Ground-state bootstrap of a triangle of quartic oscillators

On the whole of ℝ³, with ħ = 1, H = ½(p_x² + p_y² + p_z²) + V and
  V = (x² + y² + z²) + 0.5(x⁴ + y⁴ + z⁴) + 2x²z² + 2[(x − y)² + (y − z)²] − 0.1(x + y + z).
Bound the ground energy E₀ on both sides.

Bounds, including derived ones, are rounded outwards (lower ones down, upper ones up). Widths, growth factors and percentages come from the printed numbers, and keep two significant digits.

Expanded, V = 0.5x⁴ + 2x²z² + 0.5y⁴ + 0.5z⁴ + 3x² − 4xy + 5y² − 4yz + 3z² − 0.1x − 0.1y − 0.1z. The ground state is invariant under (x, z) → (z, x). The partial derivatives of V are
  V_x = 2x³ + 4xz² + 6x − 4y − 0.1
  V_y = 2y³ − 4x + 10y − 4z − 0.1
  V_z = 4x²z + 2z³ − 4y + 6z − 0.1
Stationarity, ⟨[H, O]⟩ = 0, gives
  O = xp_x: ⟨p_x²⟩ = 2⟨x⁴⟩ + 4⟨x²z²⟩ + 6⟨x²⟩ − 4⟨xy⟩ − 0.1⟨x⟩
  O = yp_y: ⟨p_y²⟩ = 2⟨y⁴⟩ − 4⟨xy⟩ + 10⟨y²⟩ − 4⟨yz⟩ − 0.1⟨y⟩
  O = p_x: 2⟨x³⟩ + 4⟨xz²⟩ + 6⟨x⟩ − 4⟨y⟩ − 0.1 = 0
  O = p_y: 2⟨y³⟩ − 4⟨x⟩ + 10⟨y⟩ − 4⟨z⟩ − 0.1 = 0
  O = xp_y − yp_x: −2⟨x³y⟩ + 2⟨xy³⟩ − 4⟨xyz²⟩ − 4⟨x²⟩ + 4⟨xy⟩ − 4⟨xz⟩ + 4⟨y²⟩ − 0.1⟨x⟩ + 0.1⟨y⟩ = 0
So E₀ = ⟨ε⟩, with ε = 1.5x⁴ + 6x²z² + 1.5y⁴ + 1.5z⁴ + 6x² − 8xy + 10y² − 8yz + 6z² − 0.15x − 0.15y − 0.15z.

Every state has ⟨O†O⟩ ≥ 0, and the ground state also has ⟨O†[H, O]⟩ ≥ 0, as O cannot lower its energy. For O = ∂_x + W, with a polynomial W, these are ⟨P⟩ ≥ 0 and ⟨N⟩ ≥ 0, where
  P = xV_x + W² − W_x, N = ½V_xx − 2WV_x + 0.5|∇W|², and likewise in the other variables.

From below:
  O = ∂_x − 0.05 + 2.5x − 0.73y − 0.1z + 0.02x² + 0.02xz + 0.01y² + 0.02z²: P₁ = 2.0004x⁴ + 0.0008x³z + 0.0004x²y² + 4.0012x²z² + 0.0004xy²z + 0.0008xz³ + 0.0001y⁴ + 0.0004y²z² + 0.0004z⁴ + 0.1x³ − 0.0292x²y + 0.096x²z + 0.05xy² − 0.0292xyz + 0.096xz² − 0.0146y³ − 0.002y²z − 0.0292yz² − 0.004z³ + 12.248x² − 7.65xy − 0.502xz + 0.5319y² + 0.146yz + 0.008z² − 0.39x + 0.073y − 0.01z − 2.4975
  O = ∂_y − 0.05 − 0.73x + 3.1y − 0.73z + 0.01x² + 0.01xz + 0.02y² + 0.01z²: P₂ = 0.0001x⁴ + 0.0002x³z + 0.0004x²y² + 0.0003x²z² + 0.0004xy²z + 0.0002xz³ + 2.0004y⁴ + 0.0004y²z² + 0.0001z⁴ − 0.0146x³ + 0.062x²y − 0.0292x²z − 0.0292xy² + 0.062xyz − 0.0292xz² + 0.124y³ − 0.0292y²z + 0.062yz² − 0.0146z³ + 0.5319x² − 8.526xy + 1.0648xz + 19.608y² − 8.526yz + 0.5319z² + 0.073x − 0.45y + 0.073z − 3.0975
  O = ∂_z − 0.05 − 0.1x − 0.73y + 2.5z + 0.02x² + 0.02xz + 0.01y² + 0.02z²: P₃ = 0.0004x⁴ + 0.0008x³z + 0.0004x²y² + 4.0012x²z² + 0.0004xy²z + 0.0008xz³ + 0.0001y⁴ + 0.0004y²z² + 2.0004z⁴ − 0.004x³ − 0.0292x²y + 0.096x²z − 0.002xy² − 0.0292xyz + 0.096xz² − 0.0146y³ + 0.05y²z − 0.0292yz² + 0.1z³ + 0.008x² + 0.146xy − 0.502xz + 0.5319y² − 7.65yz + 12.248z² − 0.01x + 0.073y − 0.39z − 2.4975
  ε − 0.5P₁ − 0.5P₂ − 0.5P₃ = 0.49955x⁴ − 0.0009x³z − 0.0006x²y² + 1.99865x²z² − 0.0006xy²z − 0.0009xz³ + 0.4997y⁴ − 0.0006y²z² + 0.49955z⁴ − 0.0407x³ − 0.0018x²y − 0.0814x²z − 0.0094xy² − 0.0018xyz − 0.0814xz² − 0.0474y³ − 0.0094y²z − 0.0018yz² − 0.0407z³ − 0.39395x² + 0.015xy − 0.0304xz − 0.3359y² + 0.015yz − 0.39395z² + 0.0135x + 0.002y + 0.0135z + 4.04625
This equals 3.894 + vᵀGv, where the positive pivots of G's Gaussian elimination show that it is a sum of squares:
  v = (z², y², xz, x², z, y, x, 1), G = [0.49955, −0.0003, −0.00045, 0.496, −0.02035, −0.0009, −0.0205, −0.2; −0.0003, 0.4997, −0.0003, −0.0003, −0.0047, −0.0237, −0.0047, −0.176; −0.00045, −0.0003, 1.00665, −0.00045, −0.0202, −0.0009, −0.0202, −0.02; 0.496, −0.0003, −0.00045, 0.49955, −0.0205, −0.0009, −0.02035, −0.2; −0.02035, −0.0047, −0.0202, −0.0205, 0.00605, 0.0075, 0.0048, 0.00675; −0.0009, −0.0237, −0.0009, −0.0009, 0.0075, 0.0161, 0.0075, 0.001; −0.0205, −0.0047, −0.0202, −0.02035, 0.0048, 0.0075, 0.00605, 0.00675; −0.2, −0.176, −0.02, −0.2, 0.00675, 0.001, 0.00675, 0.15225], pivots ≈ 0.50, 0.50, 1.0, 0.0071, 0.0048, 0.0040, 0.0013, 0.0054
Hence E₀ ≥ 3.894.

From above:
  O = ∂_x + 2.97x − 0.022y + 0.138z: N₄ = −11.88x⁴ + 0.088x³y − 0.552x³z − 23.76x²z² + 0.176xyz² − 1.104xz³ − 32.64x² + 24.024xy − 1.656xz − 0.176y² + 1.104yz + 2z² + 0.594x − 0.0044y + 0.0276z + 7.420214
  O = ∂_y − 0.022x + 3.41y − 0.022z: N₅ = 0.088xy³ − 13.64y⁴ + 0.088y³z − 0.176x² + 27.72xy − 0.352xz − 65.2y² + 27.72yz − 0.176z² − 0.0044x + 0.682y − 0.0044z + 10.814534
  O = ∂_z + 0.138x − 0.022y + 2.97z: N₆ = −1.104x³z + 0.176x²yz − 23.76x²z² − 0.552xz³ + 0.088yz³ − 11.88z⁴ + 2x² + 1.104xy − 1.656xz − 0.176y² + 24.024yz − 32.64z² + 0.0276x − 0.0044y + 0.594z + 7.420214
  −ε − 0.18N₄ − 0.16N₅ − 0.18N₆ − 0.02V_x − 0.01V_y − 0.02V_z = 0.6384x⁴ − 0.01584x³y + 0.29808x³z − 0.03168x²yz + 2.5536x²z² − 0.01408xy³ − 0.03168xyz² + 0.29808xz³ + 0.6824y⁴ − 0.01408y³z − 0.01584yz³ + 0.6384z⁴ − 0.04x³ − 0.08x²z − 0.08xz² − 0.02y³ − 0.04z³ − 0.45664x² − 0.95824xy + 0.65248xz + 0.49536y² − 0.95824yz − 0.45664z² − 0.041184x + 0.102464y − 0.041184z − 4.39660248
This is −4.68 plus a sum of squares, whose exact Gram matrix has size 10.
Hence E₀ ≤ 4.68.

Give weight 1 to x, y and z and weight 2 to each momentum. Both conditions, for all O up to a total weight, and stationarity, for products of two such O, form a semidefinite program in the moments. Its least and greatest ⟨H⟩ bound E₀, and its duals are checked exactly. The width between the bounds is relative to the zero-point energy, E₀ − min V ≈ 4.09.

constraints | free moments | lower | upper | width | seconds
⟨V⟩ with position moments only | 21 | −0.0075 | none | — | 0.03
weight 2, without ⟨O†[H, O]⟩ ≥ 0 | 18 | 3.92 | none | — | 0.04
weight 2 (13 operators) | 28 | 3.92 | 4.30 | 0.093 | 0.07
weight 3 (32 operators) | 78 | 4.07947 | 4.0857 | 0.0015 | 0.5
weight 4 (71 operators) | 149 | 4.07975331 | 4.079767 | 3.3×10⁻⁶ | 5
weight 5 (140 operators) | 297 | 4.07975391 | 4.07975393 | 4.9×10⁻⁹ | 74

Trial states give E₀ ≤ 4.243 (Hartree product) and E₀ ≤ 4.07975392 (24 oscillator states a variable). The bootstrap's upper bound passes the first at weight 3.

With constraints left out at weight 3, each bound's distance from the opposite end of the best interval, [4.07975391, 4.07975392], grows by the factor in brackets:

restriction | lower | upper
momenta appear in no product | 4.0781 (×5.8) | 4.25 (×29)
no O above weight 2 mixes three variables | 4.07943 (×1.1) | 4.0857 (×1.0)
⟨O†O⟩ only without momenta | 2.73 (×4800) | 4.25 (×29)
⟨O†[H, O]⟩ ≥ 0 only to weight 2, stationarity kept | 3.92 (×560) | 4.30 (×37)
no O of weight 3 acts on y | 4.047 (×120) | 4.113 (×5.6)

The same constraints bound other means. The further columns are uncertified.

mean of | certified at weight 3 | a loose optimum at weight 2, without ⟨O†[H, O]⟩ ≥ 0 | Hartree product state
x | [0.0261, 0.0278] | 0.025 | 0.028
y | [0.0279, 0.0294] | 0.027 | 0.030
x² | [0.1951, 0.1967] | 0.22 | 0.18
y² | [0.17726, 0.17807] | 0.19 | 0.15
xy | [0.04584, 0.04672] | 0.058 | 0.00085
xz | [0.0160, 0.0175] | 0.026 | 0.00080
x⁴ | [0.1125, 0.1160] | 0.094 | 0.095
p_x² | [1.3634, 1.3679] | 1.26 | 1.40

The variance of y is at least 0.176, so the dipole sum rule makes its polarizability at least 4 × 0.176² ≥ 0.123. A Gaussian with variances 0.18, 0.15 and 0.18, centred at (0.03, 0.03, 0.03), gives E₀ ≤ 4.244, above the best upper bound by 4.0% of the zero-point energy. The harmonic approximation min V + ½Σω, with min V ≈ −0.0075 and ω ≈ 1.43, 2.45, 3.74, gives 3.8025, which is provably too low.